Electrons at fillings 1/9, 3/10 and 3/7 of a Landau level that is 75% n = 1 and 25% n = 0, with Yukawa repulsion

Spin-polarized electrons on the infinite plane are confined to a Landau level that is 75% n = 1 and 25% n = 0, with ν particles per flux quantum. Lengths are in magnetic lengths ℓ, and energies in e²/ℓ. The pair potential is v(r) = exp(−0.5r)/r, with transform v̂(k) = 2π/√(k² + 0.25). The level's form factor is F = 1 − (3/8)x, with x = k². We bound ε, the least interaction energy per particle less the uniform mean field, in this projected model.

Bounds are rounded outwards: lower ones and their terms down, and upper ones (the trial states' energies) up. Gaps and percentages come from the printed numbers.

The guiding centres Rⱼ have a structure factor s = ⟨|Σⱼ exp(ik·Rⱼ)|²⟩/N ≥ 0, averaged over angles and without the mean density's peak. Write x = k² and [f] = ∫s f exp(−x/2) dx. A particle has on average aₘ = 2ν − 2(−1)ᵐ + [Lₘ] ≥ 0 partners of relative angular momentum m, with Laguerre's Lₘ(x). The statistics make aₘ = 0 for even m. With U = (1 − (3/8)x)² v̂/(4π), ε = ε₀ + [U]/2, where ε₀ = −½∫U exp(−x/2) dx = −0.258785, rounded down. Since s ≥ 0, any W ≤ U has [W] ≤ [U]. A certificate is a W whose moment the constraints bound from below. Interval arithmetic proves each inequality for all x > 0.

Those are the pair constraints. For three-fermion operators O, ⟨O†O + OO†⟩ ≥ 0 gives matrix conditions on the same unknowns. T2 is for a pair with odd m and a hole with angular momentum j about it, up to some m + j. Its diagonal is aₘ/4 + [ψ] ≥ 1, where ψ = 2(i!/(i + l)!) xˡ Lᵢ⁽ˡ⁾(x)² exp(−x/2), i = min(m, j) and l = |m − j|. T1 is for three particles, up to some total angular momentum, and starts with 3a₁ + a₃ ≥ 16 − 16/(3ν).

ν = 1/9.
W = 0.2658L₀ + 0.1398L₁ + 0.1126L₂ + 0.0373L₃ + 0.0138L₄ + 0.0049L₅ = 0.5742 − 0.5566x + 0.3563x²/2 − 0.1415x³/6 + 0.0383x⁴/24 − 0.0049x⁵/120 ≤ U

x | 0.5 | 1.1 | 2 | 4.9 | 7 | 12.9
U | 0.3811 | 0.1485 | 0.0208 | 0.1545 | 0.4904 | 2.031
W | 0.3376 | 0.1484 | 0.0092 | 0.1543 | 0.4636 | 2.019

So [W] = 0.4204 − 1.1484ν + 0.1398a₁ + 0.0373a₃ + 0.0049a₅, and ε ≥ −0.258785 + 0.146400 = −0.112385.

ν = 3/10. Use T2 for m = 1 and j = 2, with ψ = x(2 − x)² exp(−x/2). The optimum with pair constraints alone violates it, with a₁/4 + [ψ] = 0.909.
W = 0.1468L₀ + 0.067725L₁ + 0.057L₂ + 0.0048L₃ + 0.0209ψ = 0.276325 − 0.196125x + 0.0714x²/2 − 0.0048x³/6 + 0.0209ψ ≤ U

x | 0.5 | 1 | 2.2 | 4 | 6.2 | 12
U | 0.3811 | 0.1747 | 0.0098 | 0.0606 | 0.3456 | 1.750
W | 0.2054 | 0.1278 | 0.0097 | 0.0571 | 0.3450 | 1.743

So [W] = 0.28345 − 0.55265ν + (1/16)a₁ + 0.0048a₃ + 0.0209(a₁/4 + [ψ] − 1), and ε ≥ −0.25879 + 0.05882 = −0.19997.

ν = 3/7.
W = 0.1352L₀ + 0.0553L₁ + 0.0631L₂ + 0.0111L₃ = 0.2647 − 0.2148x + 0.0964x²/2 − 0.0111x³/6 ≤ U

x | 0.5 | 1 | 2 | 2.9 | 4 | 6.4 | 10 | 15
U | 0.3811 | 0.1747 | 0.0208 | 0.0022 | 0.0606 | 0.3800 | 1.181 | 2.739
W | 0.1691 | 0.0963 | 0.0131 | 0.0020 | 0.0583 | 0.3793 | 1.087 | 1.644

So [W] ≥ 0.07638 + 0.022a₁ + 0.0111(3a₁ + a₃ − 32/9), and ε ≥ −0.25879 + 0.03819 = −0.22060.

Upper bounds come from Hartree–Fock states. Uniform occupation gives νε₀, and each density wave adds its direct energy less its exchange. Laughlin's 1/p state has aₘ = 0 for m < p, so its energy is at most the largest that the constraints then allow. Each crystal starts as named and is iterated towards self-consistency, which changes its pattern where marked. One crystal that converged poorly is left out.

State | ν = 1/9 | ν = 3/10 | ν = 3/7
uniform occupation | −0.02875 | −0.0776 | −0.1109
stripes | −0.08335 (period 5.7) | −0.1528 (period 4.5) | −0.1779 (period 4.2)
triangular Wigner crystal | −0.09892 | −0.1728 | −0.1866
triangular crystal of 2-particle bubbles | −0.09324 (relaxed to a honeycomb) | −0.1359 | −0.1765
Laughlin fluid | −0.07605 (1/9) | −0.1104 (1/3 with quasiholes) | –
triangular crystal of 3-particle bubbles | – | – | −0.1552
domains of Laughlin's 1/3 and 2/3 | – | – | −0.1164

Optimized lower bounds follow, first from the pair constraints up to a given m, and last with one group of them left out.

Constraints | ν = 1/9 | ν = 3/10 | ν = 3/7 | Time
s ≥ 0 alone | −0.25879 | −0.2588 | −0.2588 | –
m ≤ 1 | −0.25193 | −0.2588 | −0.2588 | 0.03 s
m ≤ 3 | −0.13204 | −0.2027 | −0.2294 | 0.04 s
m ≤ 5 | −0.11216 | −0.2019 | −0.2242 | 0.05 s
m ≤ 7 | −0.10529 | −0.2011 | −0.2241 | 0.06 s
m ≤ 11 | −0.10152 | −0.2009 | −0.2231 | 0.1 s
m ≤ 15 | −0.10109 | −0.2007 | −0.2230 | 0.1 s
m ≤ 19 | −0.10109 | −0.2006 | −0.2230 | 0.1 s
pairs and T1 to 15 | −0.10109 | −0.2006 | −0.2183 | 0.2 s
pairs and T2 to 4 | −0.10109 | −0.1993 | −0.2225 | 0.2 s
pairs and T2 to 10 | −0.10109 | −0.1923 | −0.2110 | 0.4 s
pairs and T1 to 15 and T2 to 16 | −0.10107 | −0.1905 | −0.2102 | 1.5 s
m ≤ 19 without the statistics' zeros | −0.10109 | −0.2012 | −0.2272 | –
m ≤ 19 without aₘ ≥ 0 | −0.20555 | −0.2169 | −0.2246 | –

With gaps relative to the best trial state's gain over uniform occupation:
At ν = 1/9, −0.10107 ≤ ε ≤ −0.09892 (3.1%); T1 and T2 close 0.92% of the gap that pairs leave.
At ν = 3/10, −0.1905 ≤ ε ≤ −0.1728 (19%); T1 and T2 close 36% of the gap that pairs leave.
At ν = 3/7, −0.2102 ≤ ε ≤ −0.1866 (31%); T1 and T2 close 35% of the gap that pairs leave.

The first amplitudes at the relaxations' optima are uncertified, and 0 means under 0.0005.

m | 1 | 3 | 5 | 7
pseudopotential Vₘ | 0.198 | 0.0788 | 0.0344 | 0.0189
ν = 1/9: aₘ with pair constraints | 0 | 0 | 0 | 0
with T1 and T2 | 0 | 0 | 0 | 0
in the best trial state | 0 | 0.0007 | 0.01 | 0.06
ν = 3/10: aₘ with pair constraints | 0 | 0 | 3.73 | 2.56
with T1 and T2 | 0 | 0.79 | 2.58 | 1.25
in the best trial state | 0.17 | 1.05 | 1.92 | 1.68
ν = 3/7: aₘ with pair constraints | 0 | 2.89 | 3.65 | 0
with T1 and T2 | 0.31 | 2.68 | 2.24 | 1.31
in the best trial state | 0.74 | 2.22 | 2.08 | 1.27